Ground-state energy of a 6:2:1 mixture of point ions with Z = 1, 3 and 20 in 2 dimensions

Classical point ions of the species P, Q and R, with charges Z = 1, 3 and 20, fill a plane in the proportions 6:2:1. The pair energy is Z_i Z_j/r. A rigid background of charge density −1 neutralizes them, so a formula unit takes the area 32. Bound E₀, the infimum of the energy per formula unit P₆Q₂R over all periodic arrangements, with any cell.

Bounds are rounded outwards (lower ones down, upper ones up). Gaps and other differences come from the printed bounds.

Write 1/r = ∫ exp(−τr²) dτ/√(πτ). Each Gaussian is nonnegative and so is its transform, so it contributes at least the larger of 0 and ½[32π/τ − 424], from the mean density and ΣZ² = 424, before the background removes the first term. They cross at τ = (4/53)π. Integrating gives Onsager's smearing bound, E₀ ≥ −2 × 424 × √(4/53) ≥ −233.0.

Neutral crystals can coexist as thick slabs, and their energies add. The table gives Ewald energies per particle. It has the pure crystals and the best compounds tried (overall or for this composition), whose free parameters are tuned within a range.
formula | structure type | if unmixed | change | value, at most
P | triangular | – | – | −1.96051
Q | triangular | – | – | −10.18713
R | triangular | – | – | −175.35386
P₂R | centred honeycomb | −59.75829 | −0.43 | −60.19156
P₂R | double rows (b/a = 2) | −59.75829 | −0.40 | −60.16262
Q₂R | double rows (b/a = 2.33) | −65.24271 | −0.51 | −65.74780
P₄R | squares in squares | −36.63918 | −0.43 | −37.07096
Q₄R | squares in squares | −43.22048 | −0.42 | −43.64249
P₆R | triangles in triangles | −26.73099 | −0.44 | −27.16822
Q₆R | triangles in triangles | −33.78238 | −0.38 | −34.16448
The lowest combination with the right composition is 2 Q + P₆R, with E ≤ −210.551. Here P₆R is p6mm with a = 5.479, R at (0, 0), P at (0.416, 0.832).

More generally, replace each pair energy by a smooth h_ij(r) that is no larger. If the matrix of Fourier transforms ĥ_ij(k) is positive semidefinite, the sum of h over all pairs and self-pairs is a sum of squares over k, so keeping k = 0 alone gives E₀ ≥ [Σ n_i n_j ∫(h_ij − v_ij)/32 − Σ n_i h_ii(0)]/2, where n = 6, 2, 1 and v_ij is the true pair energy. A semidefinite program takes h_ij as a Gaussian-smoothed pair energy plus a polynomial in r² times a Gaussian, and interval arithmetic verifies it. Its dual is the relaxed optimum, a set of neighbour shells (uncertified, and counted only above 0.02 neighbours) that no crystal need have. The table has the nearest shell of the pairs with R. Gaps are relative to the size of the upper bound.
method | R around P | R around Q | R around R | lower bound | gap | seconds (per Gaussian width)
Gaussians | – | – | – | −233.0 | 11% | –
degree 3 | 1.65 at 2.73 | 38.6 at 4.04 | – | −212.35 | 0.85% | 1.3
degree 7 | 1.84 at 2.90 | 2.24 at 3.40 | – | −211.339 | 0.37% | 2.5
degree 15 | 1.66 at 2.86 | 1.71 at 3.34 | 4.69 at 5.86 | −211.259 | 0.34% | 6.5
degree 25 | 1.67 at 2.86 | 1.64 at 3.33 | 4.39 at 5.82 | −211.256 | 0.33% | 14
So −211.256 ≤ E₀ ≤ −210.551. For comparison, Q has 6 Q around Q at 1.86; P₆R has 2 P around P at 1.36, 2 R around P at 2.85 and 6 R around R at 5.48.

Do the species mix? For one species with Z = 1 at density 1, the same method proves an energy ε of at least −1.9605158 per particle. By scaling, a fully separated state, whatever its crystals, has E ≥ Σ n Z^(3/2) ε ≥ −207.492, and the pure crystals above give E ≤ −207.491. The combination above is lower, so mixing saves between 3.059 and 3.765 per formula unit.